Bose–Hubbard model on the checkerboard lattice at fixed chemical potential: moment bootstrap

Each site of the infinite checkerboard lattice (a square lattice with both diagonals in every second square) holds any number of bosons, n = b†b. A site has 4 square bonds and 2 diagonal bonds.
H = −Σ_square (b_i†b_j + h.c.) − 2 Σ_diagonal (b_i†b_j + h.c.) + (5/2) Σ n_i(n_i − 1) − ½ Σ n_i.
Bound e, the lowest energy per site over all particle numbers.

Bounds and proved ranges are rounded outwards (lower ends down, upper ends up). Gaps come from the rounded bounds.

For a first lower bound, dropping (b_i − b_j)†(b_i − b_j) ≥ 0 from every bond leaves (5/2)n(n − 1) − (17/2)n on each site. For n = 0, 1, 2, … this convex function starts 0, −17/2, −12, −21/2, −4, so e ≥ −12.

Trial states give the upper bounds −8.495 from a mean-field product with ⟨n⟩ = 1.93 and |⟨b⟩| = 1.35; −8.551 from a product of clusters of 4 sites.

The bootstrap works with the moments of a large periodic lattice's ground state, which stays a ground state when averaged over the space group, complex conjugation and the global phase. Let 1 be a neighbour of site 0 across a square bond and 2 be a neighbour across a diagonal bond, and average over the choices. Then
e = −½⟨n⟩ + (5/2)⟨b†²b²⟩ − 4⟨b₀†b₁⟩ − 4⟨b₀†b₂⟩.
Minimizing this under constraints that the ground state obeys gives a lower bound. For any operators O, the matrix ⟨O†O′⟩ is positive (positivity), and ⟨[H, O]⟩ = 0 (stationarity). As no O can lower the energy, the matrix G(O, O′) = ½⟨O†[H, O′] + O′†[H, O]⟩ is positive too (stability). For example,
G(b, b) = ½⟨n⟩ − 5⟨b†²b²⟩ + 4⟨b₀†b₁⟩ + 4⟨b₀†b₂⟩
G(b†, b†) = −1/2 + (19/2)⟨n⟩ + 5⟨b†²b²⟩ − 4⟨b₀†b₁⟩ − 4⟨b₀†b₂⟩
G(n, n) = 4⟨b₀†b₁⟩ + 4⟨b₀†b₂⟩
G(b², b²) = −4⟨b†²b²⟩ − 10⟨b†³b³⟩ + 8⟨b₀†²b₀b₁⟩ + 8⟨b₀†²b₀b₂⟩
G(b†b², b†b²) = −(9/2)⟨b†²b²⟩ − (29/2)⟨b†³b³⟩ − 5⟨b†⁴b⁴⟩ + 8⟨b₀†²b₀b₁⟩ + 8⟨b₀†²b₀b₂⟩ + 4⟨b₀†³b₀²b₁⟩ + 4⟨b₀†³b₀²b₂⟩
G(b†², b†²) = 8 + 76⟨n⟩ + 64⟨b†²b²⟩ + 10⟨b†³b³⟩ − 16⟨b₀†b₁⟩ − 16⟨b₀†b₂⟩ − 8⟨b₀†²b₀b₁⟩ − 8⟨b₀†²b₀b₂⟩
G(b, b†b²) = −(9/2)⟨b†²b²⟩ − 5⟨b†³b³⟩ + 4⟨b₀†²b₀b₁⟩ + 4⟨b₀†²b₀b₂⟩

The first rung is positivity for the operators 1, b₀², b₀³, and b, b† and n on site 0 and its 6 neighbours. Later rungs add stationarity and stability, which grow with the moments in use, and these groups of operators with their adjoints (not counting any that the first rung has):
hops (12 operators): b_i†b_j, n_j on bonds at site 0
far (32 operators): b within two steps
cubics (62 operators): b_i, n_i b_i, n_i b_j, b_i†b_j² on the hops' bonds
pairs (25 operators): b_i², b_i b_j there
quartics (37 operators): b_i†²b_i², b_i†²b_i b_j, n_i n_j there
integers: ⟨O†(n₀ − m)(n₀ − m − 1)O′⟩ is positive, for m = 0…3 and O of degree 2 or less
Each dual certificate is checked in interval arithmetic. Its residual is controlled by a priori bounds ⟨b†ᵏbᵏ⟩ ≤ 2.7, 4.6, 9.3, 21, … for k = 1, 2, …, which follow from G(bᵏ, bᵏ) ≥ 0.

Each row keeps the earlier constraints. Where there was a choice, the first column shows the gap that each candidate would leave, and the best was taken. Gaps to −8.551 are relative to the size of the best trial state's hopping energy, which is 14.7.
gap if added | added | moments | largest matrix | e ≥ | gap | seconds (other candidates excluded)
– | first rung | 15 | 8 | −12.101 | 24% | 0.02
– | stationarity and stability | 28 | 8 | −12.101 | 24% | 0.03
hops 3.9%, far 24%, cubics 5.1%, pairs 24%, quartics 18%, integers 23% | hops | 165 | 20 | −9.120 | 3.9% | 0.1
far 3.8%, cubics 2.7%, pairs 3.0%, quartics 2.5%, integers 3.9% | quartics | 434 | 57 | −8.917 | 2.5% | 0.6
far 2.5%, cubics 2.3%, pairs 2.5%, integers 2.4% | cubics | 1124 | 57 | −8.882 | 2.3% | 4
far 1.5%, pairs 2.2%, integers 2.3% | far | 1562 | 57 | −8.771 | 1.5% | 7
pairs 1.5%, integers 1.5% | pairs | 1562 | 57 | −8.771 | 1.5% | 7
– | integers | 1562 | 57 | −8.770 | 1.5% | 10
The last rung has 159 stationarity equations. Its gap is 3.1% without stability, 2.7%* without quartics, 2.4% without cubics, 2.2% without far, 2.1% without hops and still 1.5% without any one of stationarity, pairs or integers. An asterisk means that the solver stalled short of the optimum, and the entry is the best that was certified with those constraints or some of them.

Some optimal moments of the first and last rungs follow. They are uncertified, and quantities at an optimum use their unrounded values. Extremizing a moment on the last rung, with the energy held below the best trial state's, proves a range for it. A dash marks a first-rung moment that isn't in e, or a range that wasn't calculated.
moment | first rung | last rung | proved range
⟨n⟩ | 2.20 | 1.95 | 1.87 to 2.01
⟨b†²b²⟩ | 2.64 | 2.82 | 2.61 to 3.00
⟨b₀†b₁⟩ | 2.20 | 1.85 | 1.73 to 1.90
⟨b₀†b₂⟩ | 2.200 | 1.864 | –
⟨n₀n₁⟩ | – | 3.688 | –
⟨b†³b³⟩ | – | 2.987 | –
At the last optimum, G(b, b†b²)² ≤ G(b, b) G(b†b², b†b²) reads 2.94² ≤ 1.71 × 12.2. The bounds leave open whether the density is exactly 2. In all, −8.770 ≤ e ≤ −8.551. Fitted to the last rung's moments, the operator A ≈ b₀ + 0.26n₀b₀ − 0.17 Σ_square b_j − 0.34 Σ_diagonal b_j + 0.0061n₀ Σ_square b_j + 0.018n₀ Σ_diagonal b_j − 0.017 Σ_square n_j b_j − 0.023 Σ_diagonal n_j b_j has ⟨A†A⟩ = 0.0012 before rounding, against 1.9 for its first term alone, so its square is a nearly tight constraint.

With stationarity, stability, hops, quartics and cubics added, at other chemical potentials:
coefficient of Σ n | e ≥ | trial state's e | ⟨n⟩
2 | −4.65 | −4.36 | 1.26 to 1.51
3/4 | −6.60 | −6.28 | 1.53 to 1.77
−7/4 | −11.50 | −11.12 | 2.07 to 2.30
−3 | −14.43 | −14.02 | 2.33 to 2.56